Lattice gas on the spinel cation lattice, with a hard core, V₂, V₃, ε_A and ε_B

The infinite spinel cation lattice has sites (1,1,−3), (3,−1,−1) of type A and (0,0,0), (2,2,0), (2,0,2), (0,2,2) of type B, repeated with periods (4,4,0), (4,0,4) and (0,4,4), with metric R² = x² + y² + z². Each site has an occupation n = 0 or 1, and H = Σ V nᵢnⱼ, counting each pair once, with couplings labelled by symmetry class. No two particles may form a pair of class 1. A particle also costs ε_A on type A and ε_B on type B.

class | R² | example | pairs per site
1 | 8 | (0,0,0) to (2,2,0), B–B | 2
2 | 11 | (−3,1,1) to (0,0,0), A–B | 4
3 | 12 | (−1,3,−1) to (−3,1,1), A–A | 2/3

Bound the least energy per site E₀ at each density θ from 0 to close packing, for (V₂, V₃, ε_A, ε_B) = (5, 2, 0, 4), (6, −3, 0, 1), (20, −2, 5, 0), (4, 1, 0, 0) and (8, 3, 1, 0).

With spatial averages θ = ⟨n⟩ and P = ⟨nᵢnⱼ⟩, the energy per site is E = 4V₂P₂ + (2/3)V₃P₃ + (1/3)ε_A θ_A + (2/3)ε_B θ_B. An inequality that holds in every state of a small cluster can be averaged over all the cluster's symmetry images. That makes it a linear constraint on these moments in any configuration, periodic or not. Below, a, b, c, … are the values on a cluster's sites, in order, and brackets give the classes of their pairs. Coexisting domains of two structures attain the chord between their points (θ, E). Kanamori's method proves a chord to be E₀ by writing E minus the chord as a sum of nonnegative terms. Overall θ = (θ_A + 2θ_B)/3.

For (5, 2, 0, 4), E = (8/3)θ_B + 20P₂ + (4/3)P₃. A search of periodic cells suggests these structures, with moments (θ_A, θ_B, P₂, P₃):
I: the empty lattice; (0, 0, 0, 0); θ = 0, E = 0
II: particles only where x ≡ 1 mod 4 (6-site cell, space group F-43m); (1/2, 0, 0, 0); θ = 1/6, E = 0
III: particles on type A and vacancies on type B; (1, 0, 0, 1); θ = 1/3, E = 4/3
IV: particles only where x − y − z ≡ 3, 4, 5 mod 8 (6-site cell, space group R-3m); (1, 1/4, 1/4, 1); θ = 1/2, E = 7

Chord I–II is exact, as E = (8/3)θ_B + 20P₂ + (4/3)P₃ ≥ 0.
On the tetrahedron a (3,−1,−1), b (0,0,0), c (1,−3,1), d (2,0,2) [types ABAB; bd excluded; ab, ad, bc, cd in class 2; ac in 3], the integer N = a+b+c+d has ⟨N⟩ = 2θ_A + 2θ_B and ⟨N²⟩ = 2θ_A + 2θ_B + 8P₂ + 2P₃, so (N−1)(N−2) ≥ 0 gives L₁ = 1 − 2θ_A − 2θ_B + 4P₂ + P₃ ≥ 0.
Chord II–III is exact, as E − (8θ − 4/3) = (4/3)L₁ + (44/3)P₂ ≥ 0.
On (−1,3,−1), (−3,1,1) [types AA; in class 3], L₂ = ⟨(1−a)(1−b)⟩ = 1 − 2θ_A + P₃ ≥ 0.
On the tetrahedron a (3,−1,−1), b (0,0,0), c (2,2,0), d (2,0,2) [types ABBB; bc, bd, cd excluded; ab, ac, ad in 2], N = a+b+c+d has ⟨N⟩ = θ_A + 3θ_B and ⟨N²⟩ = θ_A + 3θ_B + 6P₂, so (N−1)(N−2) ≥ 0 gives L₃ = 1 − θ_A − 3θ_B + 3P₂ ≥ 0.
Chord III–IV is exact, as E − (34θ − 10) = (4/3)L₂ + (20/3)L₃ + 2(1 − θ_A) ≥ 0.
On the regular tetrahedron a (0,0,0), b (2,2,0), c (2,0,2), d (0,2,2) [types BBBB; all pairs excluded], only one particle fits, so L₄ = 1 − 4θ_B ≥ 0.
Also 1/2 − θ = (1/6)L₄ + (1/3)(1 − θ_A), so IV is close-packed.

So at chemical potential μ the ground state has θ = 1/6 for 0 < μ < 8 and θ = 1/3 for 8 < μ < 34. A linear program at fixed θ also bounds E₀, starting from the range that the one-site moments leave each term alone (Fréchet's inequalities). The table gives its bound at the θ of II, III and IV as larger clusters are admitted, and the worst gap there, relative to |E| = 7 of IV.

θ | 1/6 | 1/3 | 1/2 | gap
each term alone (Fréchet) | 0 | 2/3 | 4/3 | 81%
plus L on ≤ 4 sites | 0 | 4/3 | 7 | 0

For (6, −3, 0, 1), E = (2/3)θ_B + 24P₂ − 2P₃. The candidates are:
I: θ = 0, E = 0
III: θ = 1/3, E = −2
IV: θ = 1/2, E = 25/6

On the sites of L₂, L₅ = ⟨a(1−b)⟩ = θ_A − P₃ ≥ 0.
Chord I–III is exact, as E + 6θ = 2L₅ + (14/3)θ_B + 24P₂ ≥ 0.
Chord III–IV is exact, as E − (37θ − 43/3) = 8L₃ + (13/3)(1 − θ_A) + 2(1 − P₃) ≥ 0.
So θ = 1/3 for −6 < μ < 37.

For (20, −2, 5, 0), E = (5/3)θ_A + 80P₂ − (4/3)P₃. The candidates are:
I: θ = 0, E = 0
V: particles only where x + y − z ≡ 4 mod 8 (6-site cell, space group R-3m); (0, 1/4, 0, 0); θ = 1/6, E = 0
III: θ = 1/3, E = 1/3
IV: θ = 1/2, E = 61/3

Chord I–V is exact, as E = (4/3)L₅ + (1/3)θ_A + 80P₂ ≥ 0.
On a (−1,3,−1), b (0,0,0), c (2,2,0), d (−3,1,1), e (2,0,2), f (0,2,2) [types ABBABB], add these lines, whose means follow the arrows:
  d → θ_A
  −(b + c + e + f) → −4θ_B
  2ac + ab + af → 4P₂
  −2ad → −2P₃
  de − cd → 0, in a further class 5, with R² = 27
Over 20 allowed states the least sum is −1, so L₆ = 1 + θ_A − 4θ_B + 4P₂ − 2P₃ ≥ 0.
Chord V–III is exact, as E − (2θ − 1/3) = (2/3)L₅ + (1/3)L₆ + (236/3)P₂ ≥ 0.
Chord III–IV is exact, as E − (120θ − 119/3) = (80/3)L₃ + (35/3)(1 − θ_A) + (4/3)(1 − P₃) ≥ 0.
So θ = 1/6 for 0 < μ < 2 and θ = 1/3 for 2 < μ < 120.

For (4, 1, 0, 0), E = 16P₂ + (2/3)P₃. The candidates are:
I: θ = 0, E = 0
VI: particles only at (3,7,−1), (−2,−2,0), (−2,6,0), (5,1,1), (0,−6,2), (−6,0,2), (0,2,2), with periods (4,0,4), (−4,4,8), (4,12,−8) (36-site cell, space group P-1); (1/6, 5/24, 0, 0); θ = 7/36, E = 0
VII: particles only at (1,1,−3), (6,0,−2), (−2,−2,0), (4,4,0), (−2,6,0), (4,−2,2), (0,2,2), (−5,3,3), (−2,0,6), with periods (8,−4,4), (4,8,−4), (−4,4,8) (42-site cell, space group R-3); (1/7, 1/4, 0, 1/28); θ = 3/14, E = 1/42
III: θ = 1/3, E = 2/3
IV: θ = 1/2, E = 14/3

Chord I–VI is exact, as E = 16P₂ + (2/3)P₃ ≥ 0.
On a (1,1,−3), b (0,−2,−2), c (−2,0,−2), d (4,2,−2), e (2,4,−2), f (3,−1,−1), g (−1,3,−1), k (−2,−2,0), l (0,0,0), m (2,2,0), o (4,4,0), p (1,−3,1), r (−3,1,1), s (5,1,1), t (1,5,1), u (4,−2,2), v (2,0,2), w (0,2,2), β (−2,4,2), γ (−1,−1,3), ζ (3,3,3), η (1,1,5) [types ABBBBAABBBBAAAABBBBAAA], add:
  4η − 2(f + g + p + r + s + t) − 4(a + γ + ζ) → −20θ_A
  −2(b + c + d + e + k + o) − 6(v + w) − 8(l + m) → −40θ_B
  4(al + am + fv + gw + kγ + lγ + mζ + oζ + pu + rβ + su + tβ + vγ + vζ + wγ + wζ) + 3(bf + cg + df + eg + fl + fm + gl + gm) + 2(ab + ac + ad + ae + bp + cr + ds + et + fu + gβ + kp + kr + lp + lr + ms + mt + os + ot + pv + rw + sv + tw) → 132P₂
  2(af + ag + fp + fs + gr + gt + pγ + rγ + sζ + tζ + γη + ζη) → 24P₃
  2(av + aw + lη + mη) − (bg + cf + dg + ef + fk + fo + gk + go) → 0, in class 5
  2(fw + gv + lζ + mγ) − 4(uη + βη) → 0, in a further class 5′, with R² = 27
  4γζ + 2(ps + rt) − 2(pη + rη + sη + tη) → 0, in a further class 6, with R² = 32
Over 163,840 allowed states the least sum is −12, so L₇ = 3 − 5θ_A − 10θ_B + 33P₂ + 6P₃ ≥ 0.
Chord VI–VII is not proved: E − ((6/5)θ − 6/25) = (2/25)L₇ + (334/25)P₂ + (14/75)P₃ ≥ 0 falls 1/150 short.
On (3,−1,−1), (0,0,0), (3,3,3) [types ABA; ab in 2; bc in 5′; ac in 6], (a+b−c)(a+b−c−1) ≥ 0 gives θ_A + P₂ − P₅′ − P₆ ≥ 0. On a (3,−1,−1), b (0,0,0), c (2,2,0), d (2,0,2), e (0,2,2) [types ABBBB; bc, bd, be, cd, ce, de excluded; ab, ac, ad in 2; ae in 5′], N = a+b+c+d+e has ⟨N⟩ = θ_A + 4θ_B and ⟨N²⟩ = θ_A + 4θ_B + 6P₂ + 2P₅′, so (N−1)(N−2) ≥ 0 gives 1 − θ_A − 4θ_B + 3P₂ + P₅′ ≥ 0. On the centred tetrahedron a (5,−3,−3), b (1,1,−3), c (3,−1,−1), d (1,−3,1), e (5,1,1) [types AAAAA; ac, bc, cd, ce in 3; ab, ad, ae, bd, be, de in 6], N = a+b−c+d+e has ⟨N⟩ = 3θ_A and ⟨N²⟩ = 5θ_A − 8P₃ + 12P₆, so N(N−1) ≥ 0 gives θ_A − 4P₃ + 6P₆ ≥ 0. Adding these three with weights 6, 6 and 1 cancels P₅′ and P₆ and leaves L₈ = 6 + θ_A − 24θ_B + 24P₂ − 4P₃ ≥ 0.
On a (1,1,−3), b (0,−2,−2), c (−2,0,−2), d (3,−1,−1), e (−2,−2,0), f (0,0,0), g (2,2,0), k (1,−3,1), l (−3,1,1), m (5,1,1), o (2,0,2), p (0,2,2) [types ABBABBBAAABB], add:
  2d − m → θ_A
  −(b + c + e + g + o + p) − 2f → −8θ_B
  2fl + ab + ac + ag + bk + cl + ek + el + gm + ko + lp + mo − bd → 12P₂
  −(ad + dk + dm) → −3P₃
  fm + mp − (cd + de) → 0, in class 5
  am + km − (al + kl) → 0, in class 6
Over 544 allowed states the least sum is −2, so L₉ = 2 + θ_A − 8θ_B + 12P₂ − 3P₃ ≥ 0.
On a (2,−2,−4), b (4,0,−4), c (1,1,−3), d (2,−4,−2), e (0,−2,−2), f (6,0,−2), g (4,2,−2), k (3,−1,−1), l (4,−4,0), m (6,−2,0), o (0,0,0), p (2,2,0), r (1,−3,1), s (5,1,1), t (4,−2,2), u (2,0,2) [types BBABBBBABBBBAABB], add:
  −2(c + r + s) − 6k → −12θ_A
  −2(e + g + t) − 4(o + p + u) → −18θ_B
  4(ko + kp + ku) + 2(ac + bc + ce + cg + co + cp + dr + ek + er + fs + gk + gs + kt + lr + ms + or + ps + rt + ru + st + su) + ak + bk + dk + fk + kl + km → 60P₂
  2(ck + kr + ks) → 6P₃
  ao + bp + do + ep + eu + fp + go + gu + lu + mu + ot + pt − (af + ag + al + bd + be + bm + dm + dt + el + fl + ft + gm) → 0, in a further class 4, with R² = 24
Over 2,608 allowed states the least sum is −6, so L₁₀ = 1 − 2θ_A − 3θ_B + 10P₂ + P₃ ≥ 0.
Chord VII–III is not proved: E − ((27/5)θ − 208/183) = (1/915)L₈ + (28/305)L₉ + (866/915)L₁₀ + (4948/915)P₂ ≥ 0 falls 1/305 short, at moments (10/61, 15/61, 0, 4/61) for which no structure was found.
Chord III–IV is exact, as E − (24θ − 22/3) = (2/3)L₂ + (16/3)L₃ + (4/3)(1 − θ_A) ≥ 0.

For (8, 3, 1, 0), E = (1/3)θ_A + 32P₂ + 2P₃. The candidates are:
I: θ = 0, E = 0
V: θ = 1/6, E = 0
VIII: particles only at (1,1,−3), (6,0,−2), (−2,−2,0), (4,4,0), (−2,6,0), (4,−2,2), (0,2,2), (−2,0,6), with periods (8,−4,4), (4,8,−4), (−4,4,8) (42-site cell, space group R3); (1/14, 1/4, 0, 0); θ = 4/21, E = 1/42
VII: θ = 3/14, E = 5/42
III: θ = 1/3, E = 7/3
IV: θ = 1/2, E = 31/3

Chord I–V is exact, as E = (1/3)θ_A + 32P₂ + 2P₃ ≥ 0.
Chord V–VIII is exact, as E − (θ − 1/6) = (1/6)L₄ + 32P₂ + 2P₃ ≥ 0.
Chord VIII–VII is not proved: E − (4θ − 23/30) = (1/6)L₄ + (1/5)L₇ + (127/5)P₂ + (4/5)P₃ ≥ 0 falls 1/35 short, at moments (1/10, 1/4, 0, 0) for which no structure was found.
On a (2,−2,−4), b (4,0,−4), c (5,−3,−3), d (1,1,−3), e (2,−4,−2), f (0,−2,−2), g (6,0,−2), k (4,2,−2), l (3,−1,−1), m (4,−4,0), o (6,−2,0), p (0,0,0), r (2,2,0), s (1,−3,1), t (5,1,1), u (4,−2,2), v (2,0,2) [types BBAABBBBABBBBAABB], add:
  −(c + d + s + t) − 4l → −8θ_A
  −(a + b + e + f + g + k + m + o + p + r + u + v) → −12θ_B
  ac + ad + al + bc + bd + bl + ce + cg + cm + co + df + dk + dp + dr + el + es + fl + fs + gl + gt + kl + kt + lm + lo + lp + lr + lu + lv + ms + ot + ps + rt + su + sv + tu + tv → 36P₂
  cl + dl + ls + lt → 4P₃
Over 5,216 allowed states the least sum is −4, so L₁₁ = 1 − 2θ_A − 3θ_B + 9P₂ + P₃ ≥ 0.
On the sites of L₇, add:
  4η + 2(γ + ζ) → 8θ_A
  −4(b + c + d + e + k + o) − 8(v + w) − 12(l + m) → −64θ_B
  4(fl + fm + fv + gl + gm + gw) + 2(ab + ac + ad + ae + bp + cr + ds + et + kp + kr + lp + lr + ms + mt + os + ot + pu + rβ + su + tβ + vγ + vζ + wγ + wζ) − 2(vη + wη) → 68P₂
  −2(af + ag + fp + fs + gr + gt + pγ + rγ + sζ + tζ + γη + ζη) → −24P₃
  2(fw + gv) − 2(uη + βη) → 0, in class 5′
  2(ps + rt) − (fγ + fζ + gγ + gζ) → 0, in class 6
Over 163,840 allowed states the least sum is −16, so L₁₂ = 4 + 2θ_A − 16θ_B + 17P₂ − 6P₃ ≥ 0.
Chord VII–III is not proved: E − ((93/5)θ − 710/183) = (4/915)L₈ + (2854/915)L₁₁ + (56/305)L₁₂ + (214/305)P₂ ≥ 0 falls 4/305 short, at moments (10/61, 15/61, 0, 4/61) for which no structure was found.
Chord III–IV is exact, as E − (48θ − 41/3) = 2L₂ + (32/3)L₃ + (1 − θ_A) ≥ 0.
So θ = 1/6 for 0 < μ < 1. This leaves out the structures next to an unproved chord.

The searches whose results were kept took 6 s.